Gap of a valence-bond solid of spins 5/2 and 2

An infinite chain repeats the sites A, B, C, D, of spins 5/2, 2, 2, 5/2. H = Σhᵢ has P(7/2) + (1/2)P(9/2) on AB, P(3) + (1/2)P(4) on BC, P(7/2) + (1/2)P(9/2) on CD and P(3) + (1/2)P(4) + (1/3)P(5) on DA, where P(J) projects two neighbours on total spin J. Bound the bulk gap Δ.

All bounds are rounded outwards (lower ones down, upper ones up). The percentage width comes from the printed bounds, as does the percentage after “at least”, which is rounded down.

The ground state Ω has n = 2, 2, 2, 3 spin-½ singlets on AB, BC, CD, DA, which caps J at 5/2, 2, 5/2, 2, and is unique by the AKLT argument. With x = Sᵢ·Sᵢ₊₁:
AB, CD: J = 1/2, 3/2, 5/2, 7/2, 9/2 has x = −7, −11/2, −3, 1/2, 5, so h = −(x + 7)(2x + 11)(x + 3)(118x − 635)/181440
BC: J = 0, 1, 2, 3, 4 has x = −6, −5, −3, 0, 4, so h = −(x + 6)(x + 5)(x + 3)(13x − 56)/5040
DA: J = 0, 1, 2, 3, 4, 5 has x = −35/4, −31/4, −23/4, −11/4, 5/4, 25/4

Upper bounds. The single mode ΣuᵢSᵢᶻΩ is orthogonal to Ω. Sᵢᶻ raises a bond's total spin J by at most 1, so the bond costs K|uᵢ − uᵢ₊₁|², with K the product of the top J's probability, the mean squared matrix element and the first penalty. Correlations are ⟨SᵢᶻSⱼᶻ⟩ = (Sᵢ+1)(Sⱼ+1)/3 times −n/(n+2) for each bond between.
bond | J: probability | squared element | K | −n/(n+2)
AB | 1/2: 3/10, 3/2: 21/50, 5/2: 7/25 | 5/2 → 7/2: 6/7 | 6/25 | −1/2
BC | 0: 1/5, 1: 9/20, 2: 7/20 | 2 → 3: 4/5 | 7/25 | −1/2
CD | 1/2: 3/10, 3/2: 21/50, 5/2: 7/25 | 5/2 → 7/2: 6/7 | 6/25 | −1/2
DA | 0: 2/9, 1: 7/15, 2: 14/45 | 2 → 3: 27/20 | 21/50 | −3/5
For uᵢ = (−1)ⁱ a cell has energy 118/25 and squared norm 4541/111, so Δ ≤ 0.116. Optimizing a plane wave that alters Ω's matrix-product tensors on 1, 2, 3 sites (29, 145, 685 parameters, 3 s) gives Δ ≤ 0.115, 0.0835, 0.0778 at a phase per cell of 0. On 2 sites, waves with Sᶻ = 0, 1, 2 give 0.0835, 0.0835, 0.206.

On three sites the penalized spins of the two bonds overlap by 6j symbols. The lowest sectors of h₁ + h₂ with several states in which both bonds can be penalized:
sites | total spin | bond spins | overlaps | least nonzero level
ABC | 5/2 | 7/2,9/2 × 3,4 | [[22√7/105,8√5/105], [√35/42,1/42]] | 0.3543
ABC | 7/2 | 7/2,9/2 × 3,4 | [[√210/21,√66/21], [√231/42,√15/42]] | 16464E⁴ − 49392E³ + 43323E² − 13321E + 990 = 0, E = 0.1074
ABC | 9/2 | 7/2,9/2 × 3,4 | [[2√21/21,8√3/21], [√15/6,√105/42]] | 2352E³ − 7056E² + 6159E − 1507 = 0, E = 0.4138
CDA | 2 | 7/2,9/2 × 3,4 | [[22√7/105,8√5/105], [√35/42,1/42]] | 0.3543
CDA | 3 | 7/2,9/2 × 3,4,5 | [[29√210/630,13√2/42,√33/63], [√2310/126,√22/42,√3/126]] | 0.08866
CDA | 4 | 7/2,9/2 × 3,4,5 | [[√154/42,3√10/14,√35/21], [√770/42,3√2/14,√7/42]] | 0.3191
BCD has the same least levels as ABC.
DAB has the same least levels as CDA.
Over all sectors, listed or not, the nonzero levels are at least 0.1074 on ABC and BCD; 0.0886 on CDA and DAB. As H² ≥ Σ(hᵢ + hᵢ₊₁)² − Σhᵢ², and h² is at most its largest weight times h, H² ≥ γH holds with γ, set by DA, equal to 0.0886 + 0.0886 − 1, which is not positive.

Lower bounds. Let εₘ be the least nonzero level of m consecutive terms with open ends. Terms more than 1 apart commute, so their products are ≥ 0, and ‖h‖ ≤ 1. Squaring the block and adding its translates, as Knabe did, then gives Δ ≥ (mεₘ − 1)/(m − 1), which no length below makes positive. More flexibly, a semidefinite program makes Σᵢⱼhᵢhⱼ/(m − |i − j|) − γΣhᵢ/m + Y⊗1 − 1⊗Y ≥ 0 on the block, where Y acts on the excited states of m − 1 terms, within each total spin. Over all translates Y cancels and only distant products are missing, so H² ≥ γH and Δ ≥ γ.
m | largest matrix | εₘ ≥ | its total spin and sites | unknowns in Y | γ | seconds
2 | 5 | 0.0886 | 3, CDA | 9 | fails (≈ −0.65) | 0.09
3 | 20 | 0.0824 | 1, CDAB | 170 | fails (≈ −0.052) | 0.4
4 | 95 | 0.0866 | 3, BCDAB | 3356 | 0.0578 | 14
5 | 470 | 0.0894 | 3/2, ABCDAB | – | not run | 3

What mattered at m = 4. Each version of that inequality is limited by a worst block state (uncertified), whose products at distance 0, 1, … add up to about the best γ, in units of its energy. With Y = 0 it has 16, 34, 34, 16% of its energy on successive terms (averaged over degenerate states), whereas Y forces equal shares, on average over where the block starts.
version | % of its energy in the leading parts of h | products by distance | γ
Y = 0 | DA(3): 30, AB(7/2): 21, CD(7/2): 21, BC(3): 11, the rest: 17 | 0.915, −1.185, 0.143, 0.006 | none
no products beyond distance 1 | AB(7/2): 20, CD(7/2): 20, DA(3): 20, BC(3): 19, the rest: 21 | 0.893, −1.125 | none
full | DA(3): 24, AB(7/2): 21, CD(7/2): 21, BC(3): 18, the rest: 16 | 0.9201, −1.0147, 0.1442, 0.0083 | 0.0578

So 0.0578 ≤ Δ ≤ 0.0778, a width of 26% of the upper bound. The bound from the best explicit u above is too high by at least 49%.